A wire network of seven cells at flux 2/5 per square

· 1 2 ·
3 4 2 5
6 2 2 ·
7 2 2 ·

Equal digits mark the unit squares of one cell, and thin wires follow the cells' outlines. With f = 2/5 flux quanta per square, bound the lowest eigenvalue λ of (−i d/ds − a)², where a is the vector potential along a wire and junctions are Kirchhoff. In a superconductor, λ sets the Little–Parks shift of Tc.

Bounds are rounded outwards (lower ones down, upper ones up). Percentages come from the printed bounds.

From the picture's lower left corner, the junctions are at A(2, 4), B(1, 3), C(2, 3), D(3, 3), E(0, 2), F(1, 2), G(3, 2), H(0, 1), I(1, 1), J(1, 0). A ring of length P whose flux is δ from an integer costs at least (2πδ/P)². Share out each wire's kinetic energy among rings:

cells enclosed | wires | P | flux | level | share | share×level ≥
1 | AB AC BC | 4 | 2/5 | π²/25 | 1/4 | 0.0986
2 | AC AD CF DG FI GJ IJ | 12 | 12/5 | π²/225 | 3/4 | 0.0328
3 | BE BF EF | 4 | 2/5 | π²/25 | 1/4 | 0.0986
4 | BC BF CF | 4 | 2/5 | π²/25 | 1/4 | 0.0986
5 | DG DG′ | 4 | 2/5 | π²/25 | 1/4 | 0.0986
6 | EF EH FI HI | 4 | 2/5 | π²/25 | 1/4 | 0.0986
7 | HI HJ IJ | 4 | 2/5 | π²/25 | 1/4 | 0.0986
1, 2, 4, 5, 6, 7 | AB AD BF DG′ EF EH GJ HJ | 16 | 22/5 | π²/400 | 1/4 | 0.0061

No wire's shares may exceed 1 in all, and each wire collects share×level from every ring through it. The phase θ is for later.

wire | cells beside it | ℓ | θ = 2πf∫x dy | share used | cost per probability
AB | 1 | 2 | −4π/5 | 1/2 | 0.0986 + 0.0061 = 0.1047
AC | 1, 2 | 1 | −8π/5 | 1 | 0.0986 + 0.0328 = 0.1314
AD | 2 | 2 | −12π/5 | 1 | 0.0328 + 0.0061 = 0.0389
BC | 1, 4 | 1 | 0 | 1/2 | 0.0986 + 0.0986 = 0.1972
BE | 3 | 2 | 0 | 1/4 | 0.0986
BF | 3, 4 | 1 | −4π/5 | 3/4 | 0.0986 + 0.0986 + 0.0061 = 0.2033
CF | 2, 4 | 2 | −8π/5 | 1 | 0.0328 + 0.0986 = 0.1314
DG | 2, 5 | 1 | −12π/5 | 1 | 0.0328 + 0.0986 = 0.1314
DG′ | 5 | 3 | −16π/5 | 1/2 | 0.0986 + 0.0061 = 0.1047
EF | 3, 6 | 1 | 0 | 3/4 | 0.0986 + 0.0986 + 0.0061 = 0.2033
EH | 6 | 1 | 0 | 1/2 | 0.0986 + 0.0061 = 0.1047
FI | 2, 6 | 1 | −4π/5 | 1 | 0.0328 + 0.0986 = 0.1314
GJ | 2 | 4 | −24π/5 | 1 | 0.0328 + 0.0061 = 0.0389
HI | 6, 7 | 1 | 0 | 1/2 | 0.0986 + 0.0986 = 0.1972
HJ | 7 | 2 | 0 | 1/2 | 0.0986 + 0.0061 = 0.1047
IJ | 2, 7 | 1 | −4π/5 | 1 | 0.0328 + 0.0986 = 0.1314

The cheapest wire bounds the whole, so λ ≥ 0.0389, set by AD and GJ. From above, London's trial state has constant modulus. If its phase winds (0, 2, 0, 1, 0, 1, 0) times around the cells, its loop currents 2πj obey Kirchhoff's equations, with lengths as resistances and winding − flux as the source:

4j₁ − j₂ − j₄ = −2/5
−j₁ + 12j₂ − 2j₄ − j₅ − j₆ − j₇ = 2 − 12/5
4j₃ − j₄ − j₆ = −2/5
−j₁ − 2j₂ − j₃ + 4j₄ = 1 − 2/5
−j₂ + 4j₅ = −2/5
−j₂ − j₃ + 4j₆ − j₇ = 1 − 2/5
−j₂ − j₆ + 4j₇ = −2/5

Thus j ≈ (−0.08142, −0.02916, −0.04631, 0.10349, −0.10729, 0.11126, −0.07948), and Σj×(right side) ≈ 0.2663. Times 4π², over the total length 26, this gives λ ≤ 0.4044. The windings (0, 3, 1, 0, 0, 0, 0) give the next-lowest value, 0.4344.

Solving on each wire gives an exact count. The levels below k² number Σ⌊kℓ/π⌋ plus the negative pivots of the Hermitian matrix with diagonal Σ cot kℓ and off-diagonals −Σexp(iθ)/sin kℓ.

Here every kℓ is below π, so only the pivots count.

k | pivots, A to J | count
0.465 | 3.48, 5.03, 2.76, 2.24, 4.36, 4.82, 0.823, 3.40, 3.93, 0.0028 | 0
0.4651 | 3.48, 5.03, 2.76, 2.24, 4.36, 4.82, 0.821, 3.40, 3.93, −0.00060 | 1

The count gives 0.216225 ≤ λ ≤ 0.216319. The rings reach 18% of that upper bound, and London's exceeds it by 87%.

The three methods at this and other fields:

flux f | rings' bound, best shares | λ | London's bound | windings
1/20 | 0.0207 | 0.0352 to 0.0353 | 0.0379 | (0, 0, 0, 0, 0, 0, 0)
1/10 | 0.0198 | 0.0381 to 0.0382 | 0.0407 | (0, 1, 0, 0, 0, 0, 0)
1/5 | 0.0384 | 0.109 to 0.110 | 0.163 | (0, 2, 0, 0, 0, 0, 0)
3/10 | 0.0404 | 0.163 to 0.164 | 0.336 | (0, 2, 1, 0, 0, 0, 0)
2/5 | 0.0419 | 0.216225 to 0.216319 | 0.405 | (0, 2, 0, 1, 0, 1, 0)
1/2 | 0.0649 | 0.231 to 0.232 | 0.440 | (0, 3, 0, 1, 0, 1, 0)